Casimir bounds for spins 2 on a square pyramid

All 5 sites have spin s = 2. H = Σ J Sᵢ·Sⱼ over 8 bonds:
J = 1 on 1–2, 1–4, 1–5, 2–3, 2–5, 3–4, 3–5, 4–5
Bound E₀, the lowest of its 3125 energies, by splitting H into solvable pieces.

Bounds are rounded outwards (lower ones down, upper ones up). Gaps come from the printed bounds.

If H is a sum of pieces, E₀ is at least the sum of their lowest eigenvalues. S(A) sums the spins on the sites A, so S(A)² = Σ s(s+1) + 2Σ Sᵢ·Sⱼ. Two such spins of sizes a and b, coupled to c (written a ⊗ b → c), have S(A)·S(B) = [c(c+1) − a(a+1) − b(b+1)]/2. Images are under the 8 symmetries generated by (2 4) and (1 2)(3 4).

Minimizing each bond, E₀ ≥ −8×2×(2 + 1) = −48. That would need S₅·S(1,2,3,4) = −4×6 = −24, below its minimum −18.

A star is a site with some of its neighbours. A linear program shares the couplings among stars:
  0.5 S₅·S(1,2,3,4) ≥ −0.5×2×(8 + 1) = −9
  0.5 S₁·S(2,4,5) ≥ −0.5×2×(6 + 1) = −7; likewise S₂·S(1,3,5), S₃·S(2,4,5) and S₄·S(1,3,5)
Pairs in several pieces get their full J: 2×0.5 = 1 on 1–2, 1–5 (and pairs equivalent by symmetry). So E₀ ≥ −9 − 4×7 = −37. No weights do better: ⟨Sᵢ·Sⱼ⟩ = −4.75 on 1–2, 1–4, 2–3, 3–4; −4.5 on 1–5, 2–5, 3–5, 4–5 obeys all such inequalities at this energy. But it makes S(1,2,5)² = 18 + 2×(−4.75 − 2×4.5) = −9.5, below its minimum 0.

Adding triangles:
  0.25 S₁·S(2,4) ≥ −0.25×2×(4 + 1) = −2.5; likewise S₂·S(1,3), S₃·S(2,4) and S₄·S(1,3)
  0.25 S(1,2,5)² ≥ 0; likewise S(1,4,5)², S(2,3,5)² and S(3,4,5)²
Pairs in several pieces get their full J: 0.5 + 2×0.25 = 1 on 1–2; 2×0.5 = 1 on 1–5 (and pairs equivalent by symmetry). Subtract the squares' s(s+1) terms, 3×6 = 18. So E₀ ≥ −4×2.5 − 18 = −28. Bicliques such as S(1,3)·S(2,4,5) gain nothing.

S(A)², S(B)² and S(A)·S(B) commute, so mixed pieces are solvable too, bonded or not:
  0.5 S₁·S(2,4,5) + 0.125 S(2,4,5)² is least at 2 ⊗ 4 → 2: 0.5×(−10) + 0.125×20 = −2.5 [4 images]
  −0.5 S₁·S₃ ≥ −0.5×2×2 = −2; likewise S₂·S₄
Pairs in several pieces get their full J: 2×0.5 = 1 on 1–2; 2×0.25 − 0.5 = 0 on 1–3; 0.5 + 2×0.25 = 1 on 1–5 (and pairs equivalent by symmetry). Subtract the squares' s(s+1) terms, 1.5×6 = 9. So E₀ ≥ −4×2.5 − 2×2 − 9 = −23.

Any state's mean energy bounds E₀ from above. A collinear state with 2, 4 down frustrates 1–5, 3–5 and gives −6×4 + 2×4 = −16. In a coupled state Sᵢ acts as gᵢS(A) (projection theorem), with g = 1 at first. Joining A to B adds the energy K times the product S(A)·S(B), where K = Σ J gᵢgⱼ over the bonds between them:
  Align S(1,3) to 4: g = 1/2.
  Align S(2,4) to 4: g = 1/2.
  S(1,3) with S₅, 4 ⊗ 2 → 4: product (20 − 20 − 6)/2 = −3, K = 2×1×(1/2) = 1, energy −3; g scales by (20 − 3)/20 = 17/20 and 3/20.
  S(1,3,5) with S(2,4), 4 ⊗ 4 → 0: product (0 − 20 − 20)/2 = −20, K = 4×1×(17/40)×(1/2) + 2×1×(3/20)×(1/2) = 1, energy −20.
So E₀ ≤ −3 − 20 = −23, with S = 0.

method | certified E₀ | relative gap to −23.000
8 bonds | ≥ −48.000 | 109%
+ 27 stars | ≥ −37.000 | 61%
+ 4 triangles | ≥ −28.000 | 22%
+ 7 bicliques | ≥ −28.000 | 22%
6 pieces as above | ≥ −23.000 | 0
SDP, ⟨O†O⟩ ≥ 0 for O linear in the spins (3 moments, <0.1 s) | ≥ −27.001 | 17%
SDP, O quadratic (16 moments, <0.1 s) | ≥ −23.00001 | <0.001%
collinear | ≤ −16.000 | 30%
coupled | ≤ −23.000 | 0

The bounds meet: E₀ = −23 exactly, and the coupled state minimizes every piece of the last split at once.